Ising square-lattice fragment of seven spins with a staggered mode

With Pauli matrices X, Y, Z, and no cut-off on the quanta, whose energy is the unit,
H = h + a†a + gV(a + a†), g = 0.2,
h = 0.25(X₁ + X₂ + X₃ + X₄ + X₅ + X₆ + X₇) − 0.5(Z₁Z₂ + Z₂Z₃ + Z₂Z₅ + Z₂Z₇ + Z₃Z₄ + Z₄Z₅ + Z₅Z₆),
V = Z₁ − Z₂ + Z₃ − Z₄ + Z₅ − Z₆ + Z₇.
Enclose the lowest energy E.

Bounds are rounded outwards (lower ones down, upper ones up). Gaps come from the printed numbers.

h has the lowest level −3.7804. With |A|² = A†A, dropping |a + gV|² leaves h − 0.04V² ≥ −3.851, where
V² = 7 − 2(Z₁Z₂ − Z₁Z₃ + Z₁Z₄ − Z₁Z₅ + Z₁Z₆ − Z₁Z₇ + Z₂Z₃ − Z₂Z₄ + Z₂Z₅ − Z₂Z₆ + Z₂Z₇ + Z₃Z₄ − Z₃Z₅ + Z₃Z₆ − Z₃Z₇ + Z₄Z₅ − Z₄Z₆ + Z₄Z₇ + Z₅Z₆ − Z₅Z₇ + Z₆Z₇).
The bound ignores the commutators
C = [h, V] = −0.5i(Y₁ − Y₂ + Y₃ − Y₄ + Y₅ − Y₆ + Y₇),
D = [V, C] = −X₁ − X₂ − X₃ − X₄ − X₅ − X₆ − X₇,
C†C = 1.75 − 0.5(Y₁Y₂ − Y₁Y₃ + Y₁Y₄ − Y₁Y₅ + Y₁Y₆ − Y₁Y₇ + Y₂Y₃ − Y₂Y₄ + Y₂Y₅ − Y₂Y₆ + Y₂Y₇ + Y₃Y₄ − Y₃Y₅ + Y₃Y₆ − Y₃Y₇ + Y₄Y₅ − Y₄Y₆ + Y₄Y₇ + Y₅Y₆ − Y₅Y₇ + Y₆Y₇).

Eigenstates have ⟨[H, Va]⟩ = ⟨(C − V)a − gV²⟩ = 0. Adding cg times this and its adjoint turns the square into |a + g(1 − c)V − gcC|², and leaves h − g²[(1 + c²)V² − c(1 − c)D + c²C†C]. Its lowest level, a lower bound on E for any c, is at least −3.844 at c = 0.1, −3.842 at 0.15, −3.842 at 0.2, −3.842 at 0.25 and −3.844 at 0.3 (near the best of eleven values tried, 70 ms in all). For c = 0.2 the operator is
h − 0.0416V² + 0.0064D − 0.0016C†C = −0.294 + 0.2436(X₁ + X₂ + X₃ + X₄ + X₅ + X₆ + X₇) + 0.0008(Y₁Y₂ − Y₁Y₃ + Y₁Y₄ − Y₁Y₅ + Y₁Y₆ − Y₁Y₇ + Y₂Y₃ − Y₂Y₄ + Y₂Y₅ − Y₂Y₆ + Y₂Y₇ + Y₃Y₄ − Y₃Y₅ + Y₃Y₆ − Y₃Y₇ + Y₄Y₅ − Y₄Y₆ + Y₄Y₇ + Y₅Y₆ − Y₅Y₇ + Y₆Y₇) − 0.4168(Z₁Z₂ + Z₂Z₃ + Z₂Z₅ + Z₂Z₇ + Z₃Z₄ + Z₄Z₅ + Z₅Z₆) − 0.0832(Z₁Z₃ − Z₁Z₄ + Z₁Z₅ − Z₁Z₆ + Z₁Z₇ + Z₂Z₄ + Z₂Z₆ + Z₃Z₅ − Z₃Z₆ + Z₃Z₇ + Z₄Z₆ − Z₄Z₇ + Z₅Z₇ − Z₆Z₇).

The adiabatic bound works with the coordinate q = (a + a†)/2 instead. The zero-point energy of an oscillator of frequency κ gives a†a ≥ (1 − κ²)q² − (1 − κ)/2, and what is left can be minimized at each q. The lowest level of h + 0.4qV is concave in q, so it lies above its chords, and its slope is at most 2.8 in size. At q = 0, ±0.2, …, ±1.6 it is at least −3.781, −3.855, −3.938, −4.03, −4.134, −4.255, −4.4, −4.573, −4.773. With κ = 0.65 the worst piece is −3.772 − 0.415q + 0.5775q² − 0.175, at q ≈ 0.359, so E ≥ −4.022. A finer and wider grid gives −3.999 at κ = 0.75, and a coherent state at q = 0.2 gives E ≤ −3.814.

Ritz gives −3.8258 with 1 quantum, −3.82986 with 2 and −3.8302712 with 4. From below, E ≥ x if every 128×128 pivot Fₙ = h + n − x − (n + 1)g²VFₙ₊₁⁻¹V is positive, where a completed square shows Fₙ ≥ n/2 for large n. With that and Ritz at 19 quanta, E is in [−3.8302740, −3.8302739] (0.3 s). Relative to the shift from h's level (≈ 0.0499) the gaps are 42% (square), 23% (commutator) and 338% (adiabatic).

uncertified means | h | V² | D | C†C
lowest level at c = 0 | −3.77 | 1.98 | 2.41 | 1.78
at c = 0.2 | −3.77 | 1.96 | 2.37 | 1.78
Ritz state, with ⟨a†a⟩ ≈ 0.047 | −3.77 | 1.88 | 2.27 | 1.83

As g varies, with the lower bounds on the left:
g | square | commutator (c) | adiabatic (κ) | E | coherent state
0.05 | −3.785 | −3.784 (0.2) | −3.827 (0.95) | [−3.784, −3.783] | −3.781
0.1 | −3.797 | −3.795 (0.2) | −3.878 (0.9) | [−3.792, −3.791] | −3.787
0.15 | −3.818 | −3.813 (0.2) | −3.935 (0.85) | [−3.808, −3.807] | −3.798
0.2 | −3.851 | −3.842 (0.2) | −3.999 (0.75) | [−3.831, −3.830] | −3.814
0.3 | −3.982 | −3.960 (0.15) | −4.173 (0.5) | [−3.923, −3.922] | −3.869
0.4 | −4.909 | −4.900 (0.03) | −5.222 (0.05) | [−4.814, −4.813] | −4.735